Bounds from concavity in the attractive Hubbard model on the staggered dimer ladder at n = 1/4

Spin-½ electrons move on an infinite one-dimensional lattice with sites A, B, C and D in each cell. Each cell's bonds, with the far end's cell offset in brackets, are of three types:
  α (strong legs): A–B, D–C(1), with t = 1
  β (weak legs): C–D, B–A(1), with t = 0.5
  γ (rungs): A–C, B–D, with t = 0.25
Each site has three bonds.

  H = −Σ_bonds t T_ij + Σ_sites U d_i,

with T_ij = Σ_σ (c†_iσ c_jσ + h.c.), n_i = n_i↑ + n_i↓ and d_i = n_i↑ n_i↓. Here U = −3. There are n = 1/4 electrons per site, or 1 per cell, and e is the ground-state energy per site. Let x = 0.25 be the hopping on the γ bonds. What do energy bounds at other values of x prove about w = ⟨∂H/∂x⟩ per site, in any ground state at x = 0.25?

Bounds on e and w are rounded outwards (lower ones down, upper ones up), and a tiny safety margin can shift even round values. Gaps come from the printed numbers.

Here w = −0.5⟨T_ij on γ bonds⟩, averaged over equivalent terms. The ground state at x = 0.25 is a trial state at any other x, so e(x) ≤ e(0.25) + (x − 0.25)w. A lower bound at a larger x therefore limits w from below, and one at a smaller x from above.

Lower bounds come from Anderson's argument. In a symmetry-averaged state equivalent terms have equal means, so one cell of H − μ Σ n_i has the same mean as any cluster operator h with the same total coefficient for each type of term. That mean is at least the lowest level of h over all particle numbers. All sites are equivalent. The coefficients are optimized on the sites A0 B0 D0 A1, and then on A0 B0 C0 D0 A1 B1 C1 D1, there with T_ij and S_i·S_j allowed on further pairs (S_i the spin at i), in 6 s a point. Sites are named by position, so B1 is site B of cell 1. Upper bounds are from matrix-product states of bond dimension up to 56. The gap between the two is given relative to the energy that the upper bound gains over uncorrelated sites, filled at random so as to minimize just the on-site terms.

At x = 0.25, with sites numbered from 1 as listed, the coefficients on four sites, at μ = −2.37, round to
  h = −2 T_12 − T_24 − 0.5 T_23 − 2.63 d_1 − 8.37 d_2 + 0.25 d_3 − 1.25 d_4 + 2.42 n_1 + 5.93 n_2 + 0.07 n_3 + 1.06 n_4.
With 0, 1, 2, … electrons the lowest levels are about 0.000, −0.005, −0.010, 0.15, 0.47, 1.19, 1.52, 5.71, 6.96. The proved minimum gives e ≥ [−0.0100 − 2.37]/4 = −0.5950. A separate certificate, not shown, has less rounded coefficients, and its own minimum over all particle numbers gives −0.5938.

At x = 0.5, the coefficients on four sites, at μ = −2.58, round to
  h = −2 T_12 − T_24 − T_23 − 2.28 d_1 − 8.28 d_2 − 0.72 d_3 − 0.72 d_4 + 2.3 n_1 + 6.3 n_2 + 0.86 n_3 + 0.86 n_4.
The levels are about 0.000, 0.35, −0.002, 0.69, 0.94, 2.02, 2.27, 6.95, 8.64. The proved minimum gives e ≥ [−0.0023 − 2.58]/4 ≥ −0.6456. A separate certificate with less rounded coefficients gives −0.6454.

The table's other lower bounds, including all those on 8 sites, come from separate certificates that are not shown. Unless stated otherwise, what follows uses the better lower bound in each row.
x | lower bound, 4 sites | lower bound, 8 sites | upper bound | uncorrelated sites | gap
0 | −0.5628 | −0.5493 | – | – | –
0.0625 | −0.5665 | −0.5503 | – | – | –
0.125 | −0.5733 | −0.5538 | −0.5384 | −0.3750 | 9.4%
0.1875 | −0.5826 | −0.5593 | – | – | –
0.25 | −0.5938 | −0.5666 | −0.5475 | −0.3750 | 11%
0.375 | −0.6191 | −0.5853 | – | – | –
0.5 | −0.6454 | −0.6078 | −0.5839 | −0.3750 | 11%
0.75 | −0.7007 | −0.6592 | – | – | –
1 | −0.7581 | −0.7151 | – | – | –

The chords from x = 0.25 are:
  to 0: w ≤ (−0.5475 + 0.5493)/0.25 ≤ 0.008
  to 0.0625: w ≤ (−0.5475 + 0.5503)/0.1875 ≤ 0.015
  to 0.125: w ≤ (−0.5475 + 0.5538)/0.125 ≤ 0.051
  to 0.1875: w ≤ (−0.5475 + 0.5593)/0.0625 ≤ 0.189
  to 0.375: w ≥ (−0.5853 + 0.5475)/0.125 ≥ −0.303
  to 0.5: w ≥ (−0.6078 + 0.5475)/0.25 ≥ −0.242
  to 0.75: w ≥ (−0.6592 + 0.5475)/0.5 ≥ −0.224
  to 1: w ≥ (−0.7151 + 0.5475)/0.75 ≥ −0.224
So −0.224 ≤ w ≤ 0.008, from x = 0.75 and 0. The trial state has −0.102 (uncertified). With four sites the range is −0.281 to 0.062. The short chord to 0.375 is not the best, and over so small a step the gap 0.0191 amounts to 0.15 in w.

At x = 0.125 the best chords go to 0.5 and 0: w ≥ (−0.6078 + 0.5384)/0.375 ≥ −0.186 and w ≤ (−0.5384 + 0.5493)/0.125 ≤ 0.088, against −0.043 in the trial state.
At x = 0.5 the best chords go to 1 and 0.125: w ≥ (−0.7151 + 0.5839)/0.5 ≥ −0.263 and w ≤ (−0.5839 + 0.5538)/0.375 ≤ −0.080, against −0.177 in the trial state.
These two ranges overlap, so they do not prove that w changes at all. Concavity also fills in the table: e(0.3125) is at least the average of −0.5666 and −0.5853, so at least −0.5760, and at most −0.5475 + 0.0625 × (0.008) ≤ −0.5470.